One electron on the bare nuclei of propene

The 9 nuclei of C₃H₆ are fixed by this idealized Z-matrix, in bohr and degrees:
C1
C2 C1 2.55
C3 C2 2.8 C1 124
H4 C1 2.05 C2 122 C3 0
H5 C1 2.05 C2 121 C3 180
H6 C2 2.05 C1 119 H4 180
H7 C3 2.05 C2 112 C1 0
H8 C3 2.05 C2 110 C1 −120
H9 C3 2.05 C2 110 C1 120
One nonrelativistic electron in ℝ³ has H = −½Δ − Σ Zᵢ/rᵢ in atomic units. We enclose the deepest levels of this ion, C₃H₆²³⁺.

Bounds are rounded outwards (lower ones down, upper ones up). Percentages come from the printed numbers.

Near a nucleus Z, the other 8 attract by Φ + U₁ + U₂ + …, where the multipole Uₗ has the angular mean square (Mₗrˡ)²/(2l+1), so M₁ is the field. Its 1s level should be near e = −Z²/2 − Φ. Distances are shown rounded, but all sums use them unrounded.
C1: Φ = 6/2.55 + 6/4.73 + 2×1/2.05 + 1/3.97 + 1/4.998 + 2×1/6.04 ≈ 5.381, so e ≈ −23.381. The fields, 0.92 from C2, 0.27 from C3, 0.24 from H4, 0.24 from H5 and 4 more, combine to M₁ = 1.05; M₂ = 0.430 and M₃ = 0.210.
C2: Φ = 6/2.55 + 6/2.8 + 1/4.03 + 1/4.01 + 1/2.05 + 1/4.04 + 2×1/3.996 ≈ 6.229, so e ≈ −24.229. The fields, 0.92 from C1, 0.77 from C3, 0.24 from H6, 0.063 from H8 and 4 more, combine to M₁ = 0.688; M₂ = 0.471 and M₃ = 0.242.
C3: Φ = 6/4.73 + 6/2.8 + 1/5.23 + 1/6.59 + 1/4.15 + 3×1/2.05 ≈ 5.460, so e ≈ −23.460. The fields, 0.77 from C2, 0.27 from C1, 0.24 from H7, 0.24 from H8 and 4 more, combine to M₁ = 0.861; M₂ = 0.221 and M₃ = 0.208.

Cutting space into disjoint balls and their exterior, with Neumann conditions, lowers every level. For a nucleus alone in a ball of radius d, the slopes of hydrogen's regular s and p solutions at Zd give floors, in units of Z²: C (d = 0.9) has its first two levels above −0.504×36 and −0.183×36; H (d = 0.6) has no level under −2.557. In C2's ball the others attract by at most Σ Z/(distance − 0.9) ≈ 6/1.65 + 6/1.9 + 1/3.13 + 1/3.11 + 1/1.15 + 1/3.14 + 2×1/3.10, which rounds up to 9.3. The exterior's potential is harmonic, so it is lowest on some ball's surface. For each ball, here are that attraction, the floors under its first two levels, and the floor under the potential on its surface.
ball | others | first | second | surface
C1 | 8.0 | −26.2 | −14.6 | −14.7
C2 | 9.3 | −27.5 | −15.9 | −16.0
C3 | 8.1 | −26.3 | −14.7 | −14.8
H6 (the worst H) | 8.8 | −11.4 | – | −10.5
So at most 3 levels lie under ρ = −16, set by C2's surface, and the ground energy is at least −27.5, against −288 for the united atom.

With that count, Temple's lower bound lies about σ²/(−16 − e) under the energy of a trial function with variance σ². A plain 1s has σ² ≈ M₁²/Z² + 9M₂²/2Z⁴ + 45M₃²/Z⁶. The factor 1 + Σ Uₗ(1/(lZ²) + r/((l+1)Z)), over l ≤ L, cancels those multipoles and gains about 9M₁²/4Z⁴ + 15M₂²/2Z⁶ + 525M₃²/8Z⁸.
C1: σ² ≈ 1.05²/36 + 0.430²/288 + 0.210²/1037 ≈ 0.031, and with every remainder bounded it is at most 0.032, costing 0.032/7.38 = 0.0043. Polarizing gains 0.0019 + 3.0×10⁻⁵ + 1.7×10⁻⁶, and leaves σ² ≤ 0.00095, 0.00012, 5.1×10⁻⁵ for L = 1, 2, 3.
C2: σ² ≈ 0.688²/36 + 0.471²/288 + 0.242²/1037 ≈ 0.014, and with every remainder bounded it is at most 0.015, costing 0.015/8.23 = 0.0018. Polarizing gains 0.00082 + 3.6×10⁻⁵ + 2.3×10⁻⁶, and leaves σ² ≤ 0.00090, 8.7×10⁻⁵, 1.4×10⁻⁵ for L = 1, 2, 3.
C3: σ² ≈ 0.861²/36 + 0.221²/288 + 0.208²/1037 ≈ 0.021, and with every remainder bounded it is at most 0.022, costing 0.022/7.46 = 0.0029. Polarizing gains 0.0013 + 7.9×10⁻⁶ + 1.7×10⁻⁶, and leaves σ² ≤ 0.00033, 8.3×10⁻⁵, 2.8×10⁻⁵ for L = 1, 2, 3.

Lehmann's method treats the 3 functions together: if (H−λ)(H−ρ) is negative on the span of m of them, m levels lie between λ and ρ. Terms between sites are bounded by Cauchy–Schwarz. This and Ritz's upper bounds take 0.3 s of interval arithmetic. The table has each level's enclosure without polarization, its widths before rounding as L grows, and the best enclosure.
level | near | L=0 | widths at L=1, 2, 3 | best | width/Φ
1 | C2 | [−24.2306, −24.2288] | 0.0001, 1×10⁻⁵, 3×10⁻⁶ | [−24.229723, −24.229719] | 6×10⁻⁵%
2 | C3 | [−23.4625, −23.4596] | 4×10⁻⁵, 1×10⁻⁵, 4×10⁻⁶ | [−23.460965, −23.460960] | 9×10⁻⁵%
3 | C1 | [−23.3854, −23.3810] | 0.0001, 2×10⁻⁵, 8×10⁻⁶ | [−23.383053, −23.383044] | 0.0002%

The C levels spread over at least 0.846, from C2 up to C1. To more digits C1's e is in [−23.3810930, −23.3810929], so level 3 lies between 0.00195 and 0.00197 below it. The balls' −27.5 was 13% too low.